Casimir bounds for a Heisenberg magnet on a graph of six sites and eleven bonds

Site i has spin sᵢ and spin vector Sᵢ (ħ = 1). Enclose the lowest eigenvalue E₀ of
  (a) H = S₁·S₂ + S₁·S₃ + S₁·S₄ + S₁·S₅ + S₂·S₅ + S₂·S₆ + S₃·S₅ + S₃·S₆ + S₄·S₅ + S₄·S₆ + S₅·S₆, with all spins 1/2
  (b) H = S₁·S₂ + S₁·S₃ + S₁·S₄ + S₁·S₅ + S₂·S₅ + S₂·S₆ + S₃·S₅ + S₃·S₆ + S₄·S₅ + S₄·S₆ + S₅·S₆, with spin 1 on sites 1 and 6; 1/2 on sites 2, 3, 4 and 5
  (c) H = S₁·S₂ + S₁·S₃ + S₁·S₄ + S₁·S₅ + S₂·S₅ + S₂·S₆ + S₃·S₅ + S₃·S₆ + S₄·S₅ + S₄·S₆ + S₅·S₆, with all spins 1

Bounds are rounded outwards (lower ones down, upper ones up). Percentages come from the rounded numbers as printed.

(a) Giving each term its own lowest eigenvalue, E₀ ≥ −33/4. Larger blocks can do better, and the addition of angular momenta solves some of them.

If the spins of two groups of sites add up to p ≥ q, the scalar product of their spin vectors is at least −q(p + 1). Allowing stars (a site with some of its neighbours), write H as the sum of the left sides in
  S₁·(S₂ + S₃ + S₄) ≥ −(1/2)·(5/2) = −5/4
  S₅·(S₁ + S₂ + S₃ + S₄ + S₆) ≥ −(1/2)·(7/2) = −7/4
  S₆·(S₂ + S₃ + S₄) ≥ −5/4
So E₀ ≥ −17/4 = −4.25.

Over all pairs of a group with total spin S, Σ Sᵢ·Sⱼ = [S(S+1) − Σ sᵢ(sᵢ+1)]/2. Allowing fully connected groups, write H as the sum of the left sides in
  (1/3)S₁·(S₂ + S₃ + S₄) ≥ −(1/3)·(1/2)·(5/2) = −5/12
  (1/3)S₂·(S₁ + S₅ + S₆) ≥ −5/12
  (1/3)S₃·(S₁ + S₅ + S₆) ≥ −5/12
  (1/3)S₄·(S₁ + S₅ + S₆) ≥ −5/12
  (1/3)S₆·(S₂ + S₃ + S₄) ≥ −5/12
  (1/3)[S₁·S₂ + S₁·S₅ + S₂·S₅] ≥ (1/3)(3/4 − 3·(3/4))/2 = −1/4
  (1/3)[S₁·S₃ + S₁·S₅ + S₃·S₅] ≥ −1/4
  (1/3)[S₁·S₄ + S₁·S₅ + S₄·S₅] ≥ −1/4
  (1/3)[S₂·S₅ + S₂·S₆ + S₅·S₆] ≥ −1/4
  (1/3)[S₃·S₅ + S₃·S₆ + S₅·S₆] ≥ −1/4
  (1/3)[S₄·S₅ + S₄·S₆ + S₅·S₆] ≥ −1/4
The shared terms add up: 1/3 + 1/3 + 1/3 = 1 for S₁·S₂, S₁·S₃, S₁·S₄, S₂·S₅, S₂·S₆, S₃·S₅, S₃·S₆, S₄·S₅, S₄·S₆, S₁·S₅, S₅·S₆. So E₀ ≥ −43/12 ≥ −3.5834. Allowing bipartite blocks (two groups with every bond between them) gains nothing.

For an upper bound, take the state with
  S₂ + S₃ + S₄ (spin 3/2) and S₁ + S₅ + S₆ (spin 3/2) coupled to spin 0, with scalar product −15/4
In a group of sites at its largest spin p, Sᵢ acts as sᵢ/p times the group's spin, and an inner bond gives sᵢsⱼ. This gives ⟨H⟩ = −5/12 − 5/12 − 5/12 + 1/4 − 5/12 − 5/12 − 5/12 − 5/12 − 5/12 − 5/12 + 1/4 = −13/4 = −3.25.

Hence −3.5834 ≤ E₀ ≤ −3.25, a gap of 10% of the trial energy's depth below the spectrum's mean (at 0). Numerically (uncertified) E₀ ≈ −3.2500, so the lower bound has all of the slack.

(b) Term by term, E₀ ≥ −41/4.

Allowing stars, write H as the sum of the left sides in
  (1/2)S₁·(S₂ + S₃ + S₄ + S₅) ≥ −(1/2)·1·3 = −3/2
  (1/2)S₂·(S₁ + S₅ + S₆) ≥ −(1/2)·(1/2)·(7/2) = −7/8
  (1/2)S₃·(S₁ + S₅ + S₆) ≥ −7/8
  (1/2)S₄·(S₁ + S₅ + S₆) ≥ −7/8
  (1/2)S₅·(S₁ + S₂ + S₃ + S₄ + S₆) ≥ −(1/2)·(1/2)·(9/2) = −9/8
  (1/2)S₆·(S₂ + S₃ + S₄ + S₅) ≥ −3/2
Here 1/2 + 1/2 = 1 for S₁·S₂, S₁·S₃, S₁·S₄, S₁·S₅, S₂·S₅, S₂·S₆, S₃·S₅, S₃·S₆, S₄·S₅, S₄·S₆, S₅·S₆. So E₀ ≥ −27/4 = −6.75. Allowing fully connected groups gains nothing. Allowing bipartite blocks gains nothing.

For an upper bound, take the state with
  S₂ + S₃ + S₄ + S₅ (spin 2) and S₁ + S₆ (spin 2) coupled to spin 0, with scalar product −6
This gives ⟨H⟩ = −3/4 − 3/4 − 3/4 − 3/4 + 1/4 − 3/4 + 1/4 − 3/4 + 1/4 − 3/4 − 3/4 = −21/4 = −5.25.

Hence −6.75 ≤ E₀ ≤ −5.25, a gap of 29% of the trial energy's depth below the spectrum's mean (at 0). Numerically E₀ ≈ −5.2500, so the lower bound has all of the slack.

(c) Term by term, E₀ ≥ −22.

Allowing stars, write H as the sum of the left sides in
  S₁·(S₂ + S₃ + S₄) ≥ −1·4 = −4
  S₅·(S₁ + S₂ + S₃ + S₄ + S₆) ≥ −1·6 = −6
  S₆·(S₂ + S₃ + S₄) ≥ −4
So E₀ ≥ −14.

Allowing fully connected groups, write H as the sum of the left sides in
  (1/3)S₁·(S₂ + S₃ + S₄) ≥ −(1/3)·1·4 = −4/3
  (1/3)S₂·(S₁ + S₅ + S₆) ≥ −4/3
  (1/3)S₃·(S₁ + S₅ + S₆) ≥ −4/3
  (1/3)S₄·(S₁ + S₅ + S₆) ≥ −4/3
  (1/3)S₆·(S₂ + S₃ + S₄) ≥ −4/3
  (1/3)[S₁·S₂ + S₁·S₅ + S₂·S₅] ≥ (1/3)(0 − 3·2)/2 = −1
  (1/3)[S₁·S₃ + S₁·S₅ + S₃·S₅] ≥ −1
  (1/3)[S₁·S₄ + S₁·S₅ + S₄·S₅] ≥ −1
  (1/3)[S₂·S₅ + S₂·S₆ + S₅·S₆] ≥ −1
  (1/3)[S₃·S₅ + S₃·S₆ + S₅·S₆] ≥ −1
  (1/3)[S₄·S₅ + S₄·S₆ + S₅·S₆] ≥ −1
Here 1/3 + 1/3 + 1/3 = 1 for S₁·S₂, S₁·S₃, S₁·S₄, S₂·S₅, S₂·S₆, S₃·S₅, S₃·S₆, S₄·S₅, S₄·S₆, S₁·S₅, S₅·S₆. So E₀ ≥ −38/3 ≥ −12.6667. Allowing bipartite blocks gains nothing.

For an upper bound, take the state with
  S₂ + S₃ + S₄ (spin 3) and S₁ + S₅ + S₆ (spin 3) coupled to spin 0, with scalar product −12
This gives ⟨H⟩ = −4/3 − 4/3 − 4/3 + 1 − 4/3 − 4/3 − 4/3 − 4/3 − 4/3 − 4/3 + 1 = −10.

Hence −12.6667 ≤ E₀ ≤ −10, a gap of 27% of the trial energy's depth below the spectrum's mean (at 0). Numerically E₀ ≈ −10.0000, so the lower bound has all of the slack.